Building a superpotential for a stretched-exponential well, one function at a time

In the continuum in three dimensions, H = −∇² + V(r) (ħ = 1, mass ½), with V(r) = −25e^(−√r). Bound the lowest level E with ℓ = 0 and with ℓ = 1 by factorizing H. Errors are relative to the binding energy.

Bounds are rounded outwards (lower ones down, upper ones up). Errors come from the printed numbers, unless stated otherwise.

For ℓ = 0 and any φ(r), let A = d/dr − 1/r + φ. On reduced radial functions H = A†A + L, where L = V + φ′ + 2φ/r − φ², so E ≥ inf L (Barta), as A†A ≥ 0. If the solution of Au = 0 has a finite norm and energy, it gives the upper bound ⟨L⟩. Maximizing inf L is a convex problem. Of 27 candidate terms, each step adds the one that does best and can be rounded and proved in interval arithmetic, with near ties going to the shorter formula. A few of the others, picked by rank, are compared with it, using unrounded and uncertified optima. The tables give each step's bounds, L at a few radii, and the time to round and prove the lower bound. Errors are measured from the middle of the node count's interval.

1. Alone, r/√(0.04 + r²) leaves an error of 10%. Using a constant instead would make it 1.2 times as large, and using r e^(−r) instead would make it 1.7 times as large. With φ = 1.5r/√(0.04 + r²), L = 4.5/√(0.04 + r²) − 25e^(−√r) − 2.25r²/(0.04 + r²) − 1.5r²/(0.04 + r²)^(3/2) ≥ −8.64, tightest at r ≈ 0.70. Here u = r exp(−1.5√(0.04 + r²)).
2. Adding r/√(4 + r²) removes 75% of the error. That gain would be 88% as large with r/(0.25 + r²), under 1% with 1/√r and under 1% with a constant. With φ = 0.973r/√(0.04 + r²) + 1.57r/√(4 + r²), L = 2.919/√(0.04 + r²) + 4.71/√(4 + r²) − 25e^(−√r) − 0.946729r²/(0.04 + r²) − 3.05522r²/√(0.16 + 4.04r² + r⁴) − 2.4649r²/(4 + r²) − 0.973r²/(0.04 + r²)^(3/2) − 1.57r²/(4 + r²)^(3/2) ≥ −8.05, tightest at r ≈ 0 and 0.81. Here u = r exp(−1.57√(4 + r²) − 0.973√(0.04 + r²)).
3. Adding a constant removes 31% of the error. That gain would be about as large with 1/r, 98% with r e^(−25r²) and 25% with r/√(0.25 + r²). With φ = 0.84r/√(0.04 + r²) + 1.73r/√(4 + r²) + 0.005, φ′ = 4.2/(1 + 25r²)^(3/2) + 6.92/(4 + r²)^(3/2) and L ≥ −7.99, tightest at r ≈ 0.61 and 2.5.
4. Adding 1/(0.5 + r) removes 97% of the error. That gain would be 98% as large with r e^(−5r). With φ = 0.01r/√(0.04 + r²) + 0.77r/√(4 + r²) + 1.8075 − 0.8805/(0.5 + r), φ′ = 0.05/(1 + 25r²)^(3/2) + 3.08/(4 + r²)^(3/2) + 3.522/(1 + 2r)² and L ≥ −7.8613, tightest at r ≈ 0.15, 0.51 and 1.3.
5. Adding e^(−0.5r) removes 48% of the error. That gain would be 97% as large with r e^(−0.25r²). With φ = −0.01r/√(0.04 + r²) + 0.3r/√(4 + r²) + 2.385 − 0.8784/(0.5 + r) − 0.5726e^(−0.5r), φ′ = −0.05/(1 + 25r²)^(3/2) + 1.2/(4 + r²)^(3/2) + 3.5136/(1 + 2r)² + 0.2863e^(−0.5r) and L ≥ −7.8594, tightest at r ≈ 0.67 and 1.5.

A validated node count gives −7.85737694 < E < −7.85737693.
step | lower | error | upper | error | L(0.1) | L(0.47) | L(0.87) | L(1.4) | L(2) | time
1 | −8.64 | 10% | −7.762 | 1.2% | 0.11 | −8.18 | −8.53 | −7.72 | −6.81 | 20 ms
2 | −8.05 | 2.5% | −7.842 | 0.20% | −3.95 | −7.81 | −8.04 | −8.02 | −8.04 | 90 ms
3 | −7.99 | 1.7% | −7.8537 | 0.047% | −5.23 | −7.93 | −7.93 | −7.90 | −7.96 | 70 ms
4 | −7.8613 | 0.050% | −7.857336 | 0.00052% | −7.8453 | −7.8611 | −7.8595 | −7.8605 | −7.8301 | 0.2 s
5 | −7.8594 | 0.026% | −7.8573738 | 0.000040% | −7.8093 | −7.8576 | −7.8586 | −7.8591 | −7.8552 | 0.2 s

Refitting without one term multiplies the final unrounded error by 1.0 (r/√(0.04 + r²)), 2.1 (r/√(4 + r²)), 8.0 (a constant), 56 (1/(0.5 + r)) and 2.1 (e^(−0.5r)). At step 5 the dual optimum (uncertified), the lowest-energy distribution that these terms can't rule out, puts probabilities 0.06, 0.61 and 0.33 at r ≈ 0.178, 0.667 and 1.56. Its ⟨r⟩ ≈ 0.932 and ⟨V⟩ ≈ −10.1 compare with the true 0.932 and −10.1.

For ℓ = 1, L = V + φ′ + 4φ/r − φ².

1. Alone, a constant leaves an error of 8.2%. Using r/√(0.25 + r²) instead would make it 1.3 times as large, and using 1/(5 + r) instead would make it 1.6 times as large. With φ = 1.5, L = 6/r − 2.25 − 25e^(−√r) ≥ −5.63, tightest at r ≈ 1.3. Here u = r² exp(−1.5r).
2. Adding r/√(4 + r²) removes 94% of the error. That gain would be 97% as large with e^(−r). With φ = 0.6 + 1.468r/√(4 + r²), L = 2.4/r − 0.36 + 7.34/√(4 + r²) − 1.7616r/√(4 + r²) − 25e^(−√r) − 2.155024r²/(4 + r²) − 1.468r²/(4 + r²)^(3/2) ≥ −5.227, tightest at r ≈ 0.92 and 2.2. Here u = r² exp(−0.6r − 1.468√(4 + r²)).
3. Adding 1/(1 + r) removes 62% of the error. That gain would be 90% as large with r e^(−4r²). With φ = 1.73 + 0.55r/√(4 + r²) − 1.473/(1 + r), L = 6.92/r − 2.9929 + 2.75/√(4 + r²) − 1.903r/√(4 + r²) − 5.892/(r(1 + r)) + 5.09658/(1 + r) − 25e^(−√r) − 0.3025r²/(4 + r²) + 1.6203r/((1 + r)√(4 + r²)) − 0.696729/(1 + r)² − 0.55r²/(4 + r²)^(3/2) ≥ −5.2124, tightest at r ≈ 0.84 and 1.8.

A validated node count gives −5.203408 < E < −5.203407.
step | lower | error | upper | error | L(0.4) | L(0.99) | L(1.5) | L(2.3) | L(4) | time
1 | −5.63 | 8.2% | −5.134 | 1.3% | −0.53 | −5.43 | −5.60 | −5.13 | −4.13 | 5 ms
2 | −5.227 | 0.45% | −5.20272 | 0.013% | −4.499 | −5.225 | −5.214 | −5.226 | −5.064 | 50 ms
3 | −5.2124 | 0.17% | −5.20330 | 0.0021% | −5.031 | −5.2105 | −5.2105 | −5.2049 | −5.087 | 90 ms

At step 2 the dual optimum (uncertified), the lowest-energy distribution that these terms can't rule out, puts probabilities 0.436 and 0.564 at r ≈ 0.926 and 2.13. Its ⟨r⟩ ≈ 1.61 and ⟨V⟩ ≈ −7.44 compare with the true 1.61 and −7.40.

These factorizations alone put the excitation energy between 2.644 and 2.657.